The one-dimensional exponential model of [He–He–H–He]³⁺

Four electrons on a continuous line repel by w(r) = exp(−r/2), in atomic units. Fixed nuclei of charges 2, 2, 1 and 2 at x = −3.5, −2, −0.5 and 3.5 attract each with v(x) = −2 exp(−|x + 3.5|/2) − 2 exp(−|x + 2|/2) − exp(−|x + 0.5|/2) − 2 exp(−|x − 3.5|/2). E is the lowest singlet, and E′ the lowest triplet. Nuclear repulsion is not included.

Bounds, including those on v, orbital energies and Onsager's cost, are rounded outwards (lower ones down, upper ones up). Gaps and the percentage recovered come from the printed numbers.

Cutting the line at ±10 with Neumann conditions can only lower E, and v ≥ −0.126 outside. With one, two, three or four electrons out there, their repulsion dropped and the rest bounded as below, the energy is at least −6.865 − 0.126 = −6.991, −5.314 − 2 × 0.126 = −5.566, −2.972 − 3 × 0.126 = −3.350 or −4 × 0.126 = −0.504. So a lower bound for |x| < 10 holds on the whole line, up to −6.991.

At the nuclei, v(−3.5) = −2 − 2 exp(−0.75) − exp(−1.5) − 2 exp(−3.5) = −3.228, v(−2) = −2 exp(−0.75) − 2 − exp(−0.75) − 2 exp(−2.75) = −3.545, v(−0.5) = −2 exp(−1.5) − 2 exp(−0.75) − 1 − 2 exp(−2) = −2.662 and v(3.5) = −2 exp(−3.5) − 2 exp(−2.75) − exp(−2) − 2 = −2.324. Inside the cuts, orbitals 1 to 5 have energies of at least −2.972, −2.279, −1.755, −1.624, −1.181. Dropping w gives E ≥ −2 × 2.972 − 2 × 2.279 = −10.502.

Onsager: w is positive definite, so the four electrons with countercharges 0.9, 1, 0.7 and 0.8 at −3.5, −2, −0.5 and 3.5 have energy ≥ 0, self-terms included. In place of their repulsion, v becomes −1.1 exp(−|x + 3.5|/2) − exp(−|x + 2|/2) − 0.3 exp(−|x + 0.5|/2) − 1.2 exp(−|x − 3.5|/2), at a cost of ½(4 + 0.9² + 1² + 0.7² + 0.8²)w(0) + 1.6w(1.5) + 0.63w(3) + 0.56w(4) + 0.8w(5.5) + 0.72w(7) ≤ 4.516. The new levels inside the cuts give E ≥ −2 × 1.399 − 2 × 0.944 − 4.516 = −9.202, recovering 56% of w's effect (about 2.34).

A preliminary trial state gives E ≤ −8.16. Bazley's inequality w ≥ P[P(w + c)⁻¹P]⁻¹P − c holds for any projection P and shift c > 0. If P keeps the orbital products with energy under the cutoff −8.16 + 6c, all others stay at or above −8.16, and a finite matrix gives the bound. Projected singly, the pairs in the orbitals (1,1,2,2), even or odd under exchange, would trade means for harmonic means:
pair | number | ⟨w⟩ | 1/⟨1/(w + 0.1)⟩ − 0.1
(1,1) even | 1 | 0.658 | 0.592
(1,2) odd | 3 | 0.522 − 0.115 ≈ 0.407 | 0.356
(1,2) even | 1 | 0.522 + 0.115 ≈ 0.637 | 0.560
(2,2) even | 1 | 0.498 | 0.368
First order is about −10.502 + 0.658 + 3 × 0.407 + 0.637 + 0.498 ≈ −7.488. The cutoff −7.56 keeps 61 singlets and gives −8.188. The best trial state's main configurations in the first eight orbitals have these uncertified weights.
orbitals | energy | in that matrix's lowest state | in the best trial state
(1,1,2,3) | −2 × 2.972 − 2.279 − 1.755 = −9.978 | 0.4763 | 0.4736
(1,1,2,4) | −2 × 2.972 − 2.279 − 1.624 = −9.847 | 0.4214 | 0.4152
(1,1,2,2) | −2 × 2.972 − 2 × 2.279 = −10.502 | 0.0172 | 0.0176
(1,2,3,3) | −2.972 − 2.279 − 2 × 1.755 = −8.761 | 0.0140 | 0.0157
(1,1,2,5) | −2 × 2.972 − 2.279 − 1.181 = −9.404 | 0.0161 | 0.0155
(1,2,4,4) | −2.972 − 2.279 − 2 × 1.624 = −8.499 | 0.0096 | 0.0111
(1,2,3,4) | −2.972 − 2.279 − 1.755 − 1.624 = −8.630 | 0.0069 | 0.0081
all others | – | 0.0385 | 0.0432

Rayleigh–Ritz with walls at ±10 gives upper bounds, and gaps are relative to w's effect, 2.34.
c | cutoff | Neumann states | lower | upper | gap | time
0.1 | −7.56 | 61 | −8.188 | −8.160 | 1.2% | 50 ms
0.3 | −6.36 | 198 | −8.1714 | −8.1634 | 0.34% | 90 ms
0.7 | −3.96 | 1135 | −8.1666 | −8.1643 | 0.098% | 0.68 s
So −8.1666 ≤ E ≤ −8.1643. The trial state has ⟨Σw⟩ ≈ 1.66 and largest natural occupations 1.986, 1.293, 0.705, 0.014, with 1.1502, 1.1361, 0.7282 and 0.9855 electrons nearest to x = −3.5, −2, −0.5 and 3.5.

The same method encloses the other state.
state | bound without w (inside the cuts) | main orbitals and weight | lower | upper | minus E
lowest triplet | −9.978 | (1,1,2,3), 48% | −8.1593 | −8.1570 | [0.0050, 0.0096]

Moving the four nuclei gives:
spacings | nuclear repulsion | that plus E | E′ − E (≥ 0 by Lieb–Mattis)
0.5, 0.5, 3 | 7.5686 | [−2.7927, −2.7892] | [0.1719, 0.1789]
1, 1, 3.5 | 5.3998 | [−3.7528, −3.7481] | [0.0359, 0.0455]
1.5, 1.5, 4 | 3.92763 | [−4.2390, −4.2366] | [0.0050, 0.0096]
2, 2, 4.5 | 2.9009 | [−4.4746, −4.4681] | [0, 0.0078]
3, 3, 5.5 | 1.6360 | [−4.6104, −4.6054] | [0, 0.0050]
The total falls at each step outwards.